The spatial extent of 1,4-dioxin from energy bounds alone

1,4-Dioxin, C₄H₄O₂, is the planar ring O–CH–CH–O–CH–CH, numbered 1 to 6 in that order. The ring atoms lie on a circle in the yz plane, with z pointing from its centre to O1 and numbers increasing from +z towards +y, and outside bonds are radial. Its bonds, and their symmetric copies, are O1–C2 = 1.37, C2–C3 = 1.34 and C–H = 1.09 Å. Ĥ is the Coulomb Hamiltonian of 8 π electrons (36 more are frozen) in 6 orbitals: π₁² π₂² π₃² π₄² of Hartree–Fock (RHF) in cc-pVDZ, and the 2 virtual π combinations closest to the STO-3G space. Its rounded integrals define a finite-basis problem, not the continuum one. Energies are in mEh, with totals counted from E(RHF) = −303.454 Eh. The Fock levels are π₁ −643 (30% each on O1 and O4), π₂ −576 (43% each on O1 and O4), π₃ −397, π₄ −287 (20% each on O1 and O4), π₅ 248 and π₆ 340. Percentages are uncertified weights of orbitals on atoms and, below, of vectors in excitations i → a of the RHF determinant (only the largest are listed).

ψ is the lowest of 33 ¹Ag states (in D₂h), and A is the spatial extent, Σr² over the 8 active electrons, about the centre of nuclear charge (in a₀²). Operators are projected on these states. Enclose ⟨A⟩ in ψ from the concavity of the lowest energy of Ĥ + λA, using a sharp floor under the second level and these trial states, found anew at each λ in fixed orbitals: Ritz vectors in the Hartree–Fock determinant's Krylov spaces. Bounds are rounded outwards. Widths are taken from the printed bounds; other table entries, intermediate steps and diagnostics use unrounded values.

As exceptions, the worked example's bounds on ⟨A⟩, its δ, each λ* and ratios quoted in the text come from the printed numbers. The Ritz bound U is rounded up, and Temple's L down.

Shell by shell, RHF gives 2×8.563 (π₁) + 2×8.617 (π₂) + 2×10.380 (π₃) + 2×10.186 (π₄) ≈ 75.49. A's spectrum lies between A₋ = 71.23 and A₊ = 79.1. With ψ as a trial state, the lowest ¹Ag level of Ĥ + λ(A − 75.49) obeys E₀(λ) ≤ E₀(0) + λ(⟨A⟩ − 75.49). So ⟨A⟩ is enclosed by a Ritz bound U ≥ E₀(0) and Temple's L = E − σ²/(β − E) ≤ E₀(±λ), where E and σ are a trial state's mean energy and spread. β is the second level (at λ = 0, 44% π₄² → π₅²) rounded down, and is proved by an untimed Cholesky factorization after lifting the lowest state. λ is in mEh per a₀².

Krylov 4 (4 functions) has U = −54.161. At λ = 20, L = −57.2289 − 16.318²/(302 + 57.2289) ≈ −57.971, so ⟨A⟩ ≥ 75.49 + (−57.971 + 54.161)/20 ≈ 75.299. At λ = −20, L = −51.7507 − 12.437²/(383 + 51.7507) ≈ −52.107, so ⟨A⟩ ≤ 75.49 + (−54.161 + 52.107)/20 ≈ 75.388.
λ | E | σ | β | L | ⟨A⟩
−100 | −48.217 | 13.2 | 511 | −48.528 | ≤ 75.434
−50 | −49.304 | 11.0 | 441 | −49.551 | ≤ 75.398
−20 | −51.751 | 12.4 | 383 | −52.107 | ≤ 75.388
−10 | −52.876 | 13.2 | 363 | −53.298 | ≤ 75.404
−5 | −53.499 | 13.7 | 353 | −53.960 | ≤ 75.450
0 | −54.162 | 14.2 | 343 | −54.668 | –
5 | −54.866 | 14.7 | 333 | −55.421 | ≥ 75.238
10 | −55.611 | 15.2 | 322 | −56.223 | ≥ 75.283
20 | −57.229 | 16.3 | 302 | −57.971 | ≥ 75.299
50 | −63.142 | 20.3 | 240 | −64.507 | ≥ 75.283
100 | −76.935 | 30.6 | 136 | −81.326 | ≥ 75.218

Summed over excited states, the uncertified curvature −E₀″(0) is χ = 2×0.543²/611 (24% π₃ π₄ → π₅ π₆) + 2×0.207²/630 (59% π₂ → π₆) + 2×0.358²/739 (31% π₄² → π₆²) + 2×0.212²/918 (51% π₃ π₄ → π₅ π₆) + … ≈ 0.00168. If the uncertainty δ = U − L(0) = 0.507 and χ stayed constant, ±λ would give a width of 2δ/λ + χλ, which is least, 0.083, at λ* = √(1.014/0.00168) ≈ 25. Of the actual 0.089, rounding aside, about 42% comes from the errors of L, 38% from curvature and the rest from the error of U. Upper bounds E cannot replace L: doing so at λ = ±2 would claim [75.35167, 75.35495], and miss the true 75.35076.

For each trial space, trying round λ in a range set by λ*, the excitation gap and A's spread, and with the width in units of 0.140, the distance from RHF's 75.491 to the uncertified true 75.351:
trial | dimension | ms each | δ | λ* | best λ tried | lower | upper | width
RHF | 1 | <0.1 | 120 | 380 | 100, −200 | 72.1 | 76.1 | 29
Krylov 2 | 2 | 0.2 | 18 | 150 | 50, −100 | 74.60 | 75.53 | 6.6
Krylov 4 | 4 | 0.4 | 0.51 | 25 | ±20 | 75.299 | 75.388 | 0.64
Krylov 6 | 6 | 0.6 | 0.0092 | 3.3 | ±5 | 75.344 | 75.357 | 0.093
Krylov 8 | 8 | 0.8 | 0.00083 | 0.99 | ±1 | 75.3490 | 75.3525 | 0.025

From Krylov 4 to Krylov 8, δ shrinks 610-fold and the width 25-fold. The RHF value, 75.49133, is first excluded by Krylov 4, and Krylov 8 proves that correlation in this space lowers ⟨A⟩ by 0.1388 to 0.1424 a₀². Of the uncertified shift, −0.140, changes of occupation (chiefly π₁ −0.011, π₃ −0.068, π₄ −0.062, π₅ +0.077 and π₆ +0.064) supply −0.117. The other −0.023 is off-diagonal, A_pq times the density matrix, with its largest term from π₁–π₄ (2×0.576×(−0.0231) ≈ −0.027).